Exact dimer ground states of a spin-½ chain with one dimer and a lone spin per cell

Each cell n ∈ ℤ has spins aₙ, bₙ and cₙ of length ½ (ħ = 1), in that order. With Tₙ = aₙ + bₙ,

H = D + λV, D = Σₙ 0.5 Tₙ², V = Σₙ [cₙ·Tₙ₊₁ + cₙ·Tₙ + cₙ₊₁·Tₙ].

Singlets on these dimers have energy 0. Bracket the range −λ₋ ≤ λ ≤ λ₊ in which no state is lower.

If C is a spin, or a sum of spins, outside a dimer of total spin T, and has length at most ℓ, then −r T²/2 ≤ C·T ≤ ℓ T²/2, with r = 1 for ℓ = ½ and ℓ + 1 otherwise, the triplet being the worst case. H ≥ 0 as long as each dimer's term in D pays for its terms in λV.

For λ > 0, the terms of V, grouped by dimer, obey (cₙ₋₁ + cₙ + cₙ₊₁)·Tₙ ≥ −(5/2) Tₙ²/2, so λ₊ ≥ 2/5.

Any state with ⟨λV⟩ < 0 wins once |λ| > ⟨D⟩/|⟨V⟩|. Trial states that gained little or nothing are left out. As a product state that repeats every two cells, couple a₁ with b₁ to a singlet, so that ⟨a₁·b₁⟩ = −3/4; likewise c₁ with a₂; likewise b₂ with c₂. Per cell this has ⟨D⟩ = 3/8 and ⟨V⟩ = −3/4, so λ₊ ≤ 1/2. The best state of a finite run, with singlets and unpolarized lone spins elsewhere, gives λ₊ ≤ 2/5 on c₁…c₃ (total spin ½). So λ₊ = 2/5 exactly. The upper bound comes from the finite run c₁…c₃, by a separate certificate that is not printed.

For λ < 0, the terms of −V, grouped by dimer, obey −(cₙ₋₁ + cₙ + cₙ₊₁)·Tₙ ≥ −(3/2) Tₙ²/2, so λ₋ ≥ 2/3.

As a product state that repeats every cell, point a₁, b₁, c₁ up. Per cell this has ⟨D⟩ = 1 and ⟨V⟩ = 3/2, so λ₋ ≤ 2/3. So λ₋ = 2/3 exactly.